A ring of 18 squares around 1/4 of a flux quantum

A B C · ·
D ○ E · F
G H I J K
L M N O P
Q R · · ·

A flux f = 1/4 threads the hole ○, and the lettered unit squares are field-free, with Neumann walls. Bound the lowest eigenvalue λ₁ of the continuum magnetic Laplacian.

Bounds, including those on the difference between two levels, are rounded outwards (lower ones down, upper ones up). Gaps and that difference come from the printed bounds.

For an upper bound, let ψ have constant modulus, and let its phase change only across the strips from the hole to the outside: B, D and E of length 1; HMR of length 3. They add like resistors, to Σ1/length = 10/3, so λ₁ ≤ (π/2)²/(18×10/3) ≤ 0.0412.

From below, split ψ into its means on the squares and a remainder, which costs at least π². That gives 1/λ₁ ≤ 1/a + 1/π², where a is the lowest level of the squares' graph Laplacian, with the phase π/2 on GH, LM and QR. Less 0.0171, that matrix has these Gaussian pivots:

square | neighbours | diagonal | pivot
A | B D | 1.9829 | 1.983
B | A C | 1.9829 | 1.479
C | B E | 1.9829 | 1.307
D | A G | 1.9829 | 1.218
E | C I | 1.9829 | 1.162
F | K | 0.9829 | 0.983
G | D H L | 2.9829 | 2.122
H | G I M | 2.9829 | 2.512
I | E H J N | 3.9829 | 2.705
J | I K O | 2.9829 | 2.613
K | F J P | 2.9829 | 1.583
L | G M Q | 2.9829 | 2.403
M | H L N R | 3.9829 | 2.894
N | I M O | 2.9829 | 2.034
O | J N P | 2.9829 | 1.780
P | K O | 1.9829 | 0.383
Q | L R | 1.9829 | 1.362
R | M Q | 1.9829 | 0.00054

All 18 are positive, so a > 0.0171 and λ₁ ≥ 0.0170. On Crouzeix–Raviart triangles of diameter h:

h | edges | Liu's bound | linear Ritz | gap/Ritz | time
1 | 121 | 0.0191 | 0.0250 | 24% | 20 ms
1/2 | 458 | 0.0205 | 0.0229 | 10% | 30 ms
1/4 | 1780 | 0.02117 | 0.02209 | 4.2% | 60 ms
1/8 | 7016 | 0.02143 | 0.02180 | 1.7% | 0.3 s

Given Liu's bound on a higher level, Lehmann–Goerisch with quartic elements encloses two.

f | graph bound | given | λ₁ | λ₂ | strips' bound
1/12 | 0.00206 | λ₃ ≥ 0.375 | 0.002633 to 0.002634 | 0.2437 to 0.2438 | π²/2160 ≤ 0.00457
1/6 | 0.00804 | λ₃ ≥ 0.369 | 0.01020 to 0.01021 | 0.2379 to 0.2381 | π²/540 ≤ 0.0183
1/4 | 0.0170 | λ₃ ≥ 0.362 | 0.02160 to 0.02162 | 0.2285 to 0.2287 | π²/240 ≤ 0.0412
1/3 | 0.0275 | λ₃ ≥ 0.355 | 0.03470 to 0.03471 | 0.2169 to 0.2170 | π²/135 ≤ 0.0732
5/12 | 0.0365 | λ₃ ≥ 0.351 | 0.04586 to 0.04587 | 0.2064 to 0.2065 | 5π²/432 ≤ 0.115
1/2 | 0.0402 | λ₃ ≥ 0.349 | 0.05041 to 0.05042 | 0.2020 to 0.2021 | π²/60 ≤ 0.165

At f = 1/2 they avoid crossing by 0.151 to 0.152, and the lower quartic state has these probabilities, in percent and uncertified:

 0.3  0.2  1.1    ·    ·
 1.6    ○  3.1    · 10.0
 4.2  5.2  6.0  7.9  9.4
 5.9  6.4  7.2  8.4  9.3
 6.8  7.0    ·    ·    ·